The saturation field of the spin-1 Heisenberg sawtooth chain with biquadratic exchange

Each cell n ∈ ℤ has spins aₙ and bₙ of length 1 (ħ = 1), and

H = H₀ − h Sᶻ_total, with H₀ = Σₙ [aₙ·bₙ + bₙ·aₙ₊₁ + 0.75 aₙ·aₙ₊₁ − (aₙ·bₙ)² − (bₙ·aₙ₊₁)² − 0.75 (aₙ·aₙ₊₁)²].

Bracket h_sat, the least h at which the polarized state is a ground state.

Bounds and percentage ranges are rounded outwards (lower ends down, upper ends up). Excesses come from the printed numbers.

The polarized state has ⟨H₀⟩ = 2 × 1 + 0.75 × 1 − 2 × 1 − 0.75 × 1 = 0 per cell. A magnon (one spin lowered by a step) of momentum k costs an eigenvalue of h + T, where the Hermitian matrix T has

T_aa = −3.5 + 1.5 cos k, T_bb = −2, T_ab = 1 + e^(−ik).

With u = cos k, det(h + T) = h² + 1.5uh − 5.5h − 5u + 5. This is h(h − 4) at k = 0 and (h − 5)(h − 2) at k = π. Over all k, the largest root in h occurs at k = π. Below it a magnon lowers the energy, so h_sat ≥ h₁ = 5, where det(h + T) = 2.5(u + 1).

N magnons that change H₀ by E prove h_sat ≥ −E/N. A site named twice is lowered twice. On Bloch sums of the magnon pairs a₁a₁, a₁b₁, a₁a₂ and b₁b₁ with momentum 0, H₀ changes by [[−12, 2, 3, −2], [2, −5.5, 1, 2], [3, 1, −7, 0], [−2, 2, 0, −6]], with lowest level at most −14.2530, so h_sat ≥ 7.1265, above h₁. Each row below limits the span from the first magnon to the last, in sites ordered a₁, b₁, a₂, …, which cramps the larger N.

N | greatest span | states | momentum | mean span | h_sat ≥ | above h₁?
2 | 48 | 98 | 0 | 0.3 | 7.3506 | yes
3 | 24 | 648 | π | 12.6 | 6.5402 | yes
4 | 12 | 860 | 0 | 7.5 | 7.2174 | yes
5 | 8 | 756 | 0 | 6.6 | 6.0470 | yes
6 | 6 | 432 | 0 | 5.6 | 5.6402 | yes

The two magnons favour a₁a₁ (73%), a₁a₂ (9.0%) and b₁b₁ (8.5%), with the rest spread over other configurations.

From above, H is the sum of the translates of

K = a₁·b₁ + b₁·a₂ + (3/4) a₁·a₂ − (a₁·b₁)² − (b₁·a₂)² − (3/4) (a₁·a₂)² − h[(1/2) (aᶻ₁ + aᶻ₂) + bᶻ₁],

whose polarized state lies below all its states with 1, 2, 3 and 4 magnons beyond h ≈ 5.000, 7.6924, 4.872 and 4.017 respectively (no larger number needs more than the highest of these), so h_sat ≤ 7.693. Longer runs of sites, and added terms that cancel between translates, give these upper bounds:

best cluster tried of each length | equal shares | best terms added | excess over 7.3506 | time
a₁b₁a₂ | 7.693 | 7.693 | 4.7% | 0.07 s
a₁…b₂ | 9.137 | 7.616 | 3.6% | 0.1 s
a₁…a₃ | 9.365 | 7.406 | 0.75% | 0.3 s
a₁…b₃ | 8.987 | 7.397 | 0.63% | 1 s

So 7.3506 ≤ h_sat ≤ 7.397, which exceeds h₁ by 47.0 to 48.0%. The lower bound comes from the row with N = 2 and greatest span 48, and the upper from the row a₁…b₃, by separate certificates that are not printed.

With coupling g on (aₙ·aₙ₊₁)², and 2, 3 and 4 magnons kept within spans of only 32, 16 and 10 sites, which can understate or hide their binding:

g | h₁ | reached at | from 2 to 4 magnons | best upper bound on a₁…b₃
−0.375 | 5 | k = π | 6.6426 (N = 2) | 6.6600
−1.125 | 5 | k = π | 8.1442 (N = 2) | 8.2128
−1.5 | 5 | k = π | 8.9867 (N = 2) | 9.0720
−2.25 | 5 | k = π | 10.7469 (N = 2) | 10.8529
−3 | 5 | k = π | 12.5563 (N = 2) | 12.6738